Error bounds on the number of promoted electrons in [NH₂CHCHCHOH]⁺

C₃H₆NO⁺ is the planar all-trans zigzag NH₂–CH–CH–CH–OH, numbered 1 to 5 in that order. Its chain bonds lie in the yz plane at ±30° to +y, with the even atoms towards +z, and all its angles are 120°, with the zigzag continued by the H on O5. It has N1–C2 = 1.32, C2–C3 = 1.41, C3–C4 = 1.38, C4–O5 = 1.30, N–H = 1.01, C–H = 1.09 and O–H = 0.97 Å. Ĥ is the Coulomb Hamiltonian of 6 π electrons (32 more are frozen) in 5 orbitals: π₁² π₂² π₃² of Hartree–Fock (RHF) in cc-pVDZ, and the 2 virtual π combinations closest to the STO-3G space. Its rounded integrals define a finite-basis problem, not the continuum one. Energies are in mEh, with totals counted from E(RHF) = −246.193 Eh. The Fock levels are π₁ −788 (69% on O5), π₂ −722 (59% on N1), π₃ −540 (50% on C3), π₄ −46 (40% on C2) and π₅ 155 (39% on C3). Percentages are uncertified weights of orbitals on atoms and, below, of vectors in excitations i → a of the RHF determinant (only the largest are listed).

ψ is the lowest of 50 ¹A′ states (in Cs), and A is the number of promoted electrons, the total occupation of the orbitals that RHF leaves empty. Operators are projected on these states. Enclose ⟨A⟩ in ψ from the means E, a and standard deviations σ, Δ of Ĥ, A in trial states φ: Ritz vectors in the Hartree–Fock determinant's Krylov spaces. A sharp floor under the second level may be used. Bounds are rounded outwards. Widths are taken from the printed bounds; other table entries, intermediate steps and diagnostics use unrounded values.

As an exception, ratios quoted in the text come from the printed numbers. Bounds on sin θ are rounded up, and the worst-case cos θ down.

The one-electron matrix of A has the rounded eigenvalues 0 (×3), 1 (×2). Filling the unrounded ones from either end with 3 pairs gives A₋ = 0 ≤ A ≤ A₊ = 4. The determinant is an eigenstate of A, with Δ = 0, and its σ² = 170² is 20% π₃² → π₅², 16% π₂² → π₄² and 15% π₃² → π₄². The second ¹A′ level (87% π₃ → π₄), rounded down, is β = 223. A verified Cholesky factorization of Ĥ − β plus a rank-one term proves that only ψ lies below it (this step needs the whole matrix, and is not timed below).

Write ψ = φ cos θ + χ sin θ, with χ ⊥ φ. Any admixture of levels above β adds to the spread of φ's energy, so (Temple, Eckart) tan θ ≤ σ/(β − E), which for Krylov 2 is 50.20/(223 + 27.4): at worst, sin θ = 0.1966 and cos θ = 0.9804. If B ⪰ 0 has mean b in φ, Cauchy–Schwarz gives ⟨B⟩ ≥ ⟨ψ|B|φ⟩²/b ≥ (b cos θ − Δ sin θ)²/b for a positive bracket (Weinhold). Here a = 0.051 and Δ = 0.3145. For B = A the bracket is 0.051×0.9804 − 0.3145×0.1966 = −0.012, which adds nothing to A₋. For B = 4 − A the bracket is 3.949×0.9804 − 0.3145×0.1966 = 3.810, so ⟨A⟩ ≤ 4 − 3.810²/3.949 ≈ 0.33.

The same steps for each trial state, with the milliseconds taken to find it, give:
φ | dimension | ms | E | σ | a | Δ | sin θ ≤ | lower | upper
RHF | 1 | <0.1 | 0.0 | 170 | 0.000 | 0 | 0.607 | A₋ | 1.48
Krylov 2 | 2 | 0.2 | −27.4 | 50.2 | 0.051 | 0.314 | 0.197 | A₋ | 0.33
Krylov 4 | 4 | 0.3 | −30.1 | 18.6 | 0.066 | 0.360 | 0.0732 | 0.02 | 0.14
Krylov 6 | 6 | 0.4 | −30.5 | 5.08 | 0.070 | 0.366 | 0.0201 | 0.055 | 0.087
Krylov 8 | 8 | 0.6 | −30.5 | 1.63 | 0.0705 | 0.367 | 0.00645 | 0.0658 | 0.0754
Krylov 12 | 12 | 0.7 | −30.5 | 0.110 | 0.07059 | 0.367 | 0.000433 | 0.07027 | 0.07091
Krylov 16 | 16 | 0.9 | −30.5 | 0.00277 | 0.070586 | 0.367 | 1.10×10⁻⁵ | 0.070577 | 0.070594

Every other configuration has A ≥ 1, so the RHF determinant has a weight of at least 0.929406 in ψ. The width at Krylov 16 is 0.024% of 0.0706, the distance from RHF's 0 to the uncertified true 0.0706.

Diagonalization (uncertified) gives E₀ = −30.50 and ⟨A⟩ = 0.0705856, and locates the slack. For some of the trial states, the table compares the bound on sin θ that an exact E₀ would allow with the true value, and then shows what the error χ is made of and how much it changes ⟨A⟩:
φ | E − E₀ | Eckart's √((E − E₀)/(β − E₀)) | true sin θ | χ | cosine of χ and (A − a)φ | linear term, sin 2θ ⟨χ, Aφ⟩ | ⟨A⟩ − a
Krylov 2 | 3.1 | 0.11 | 0.079 | 62% singles | 0.22 | 0.011 | 0.020
Krylov 4 | 0.44 | 0.042 | 0.034 | 86% singles | 0.13 | 0.0030 | 0.0043
Krylov 6 | 0.039 | 0.013 | 0.010 | 84% singles | 0.085 | 0.00063 | 0.00075
Krylov 8 | 0.0034 | 0.0037 | 0.0027 | 62% singles | 0.048 | 9.5×10⁻⁵ | 0.00011

At Krylov 4, the bound on sin θ is 2.2 times the truth: it allows for an error only 254 above E₀, while the root-mean-square excitation is 551. For Krylov 4, (A − a)φ is 91% doubles and χ mainly singles, and taking the two as parallel overstates the linear term 7.7-fold.

With Krylov 16's sin θ ≤ 1.10×10⁻⁵, other observables are bounded too:
observable | range | RHF | a | Δ | lower | upper
kinetic energy, ½Σp² over the 6 active electrons (in Eh) | [8.13, 13.81] | 9.3711 | 9.390848 | 0.894 | 9.390828 | 9.390868
electric field gradient at N1, Σq(3x² − r²)/r⁵ over all other charges q, about that nucleus (in a.u.) | [−2.15, 2.56] | −0.6776 | −0.528895 | 1.40 | −0.528927 | −0.528864

Varying C3–C4, with new orbitals, Krylov 16 gives:
C3–C4 | β − E | σ | sin θ ≤ | range | a | Δ | lower | upper
1.20 Å | 288 | 0.00205 | 7.13×10⁻⁶ | [0, 4] | 0.067075 | 0.358 | 0.067070 | 0.067081
1.38 Å | 254 | 0.00277 | 1.10×10⁻⁵ | [0, 4] | 0.070586 | 0.367 | 0.070577 | 0.070594
1.50 Å | 230 | 0.00377 | 1.65×10⁻⁵ | [0, 4] | 0.069696 | 0.365 | 0.069684 | 0.069709
1.70 Å | 203 | 0.00468 | 2.32×10⁻⁵ | [0, 4] | 0.064387 | 0.352 | 0.064371 | 0.064404

So ⟨A⟩ is higher at 1.38 Å than at any other value shown.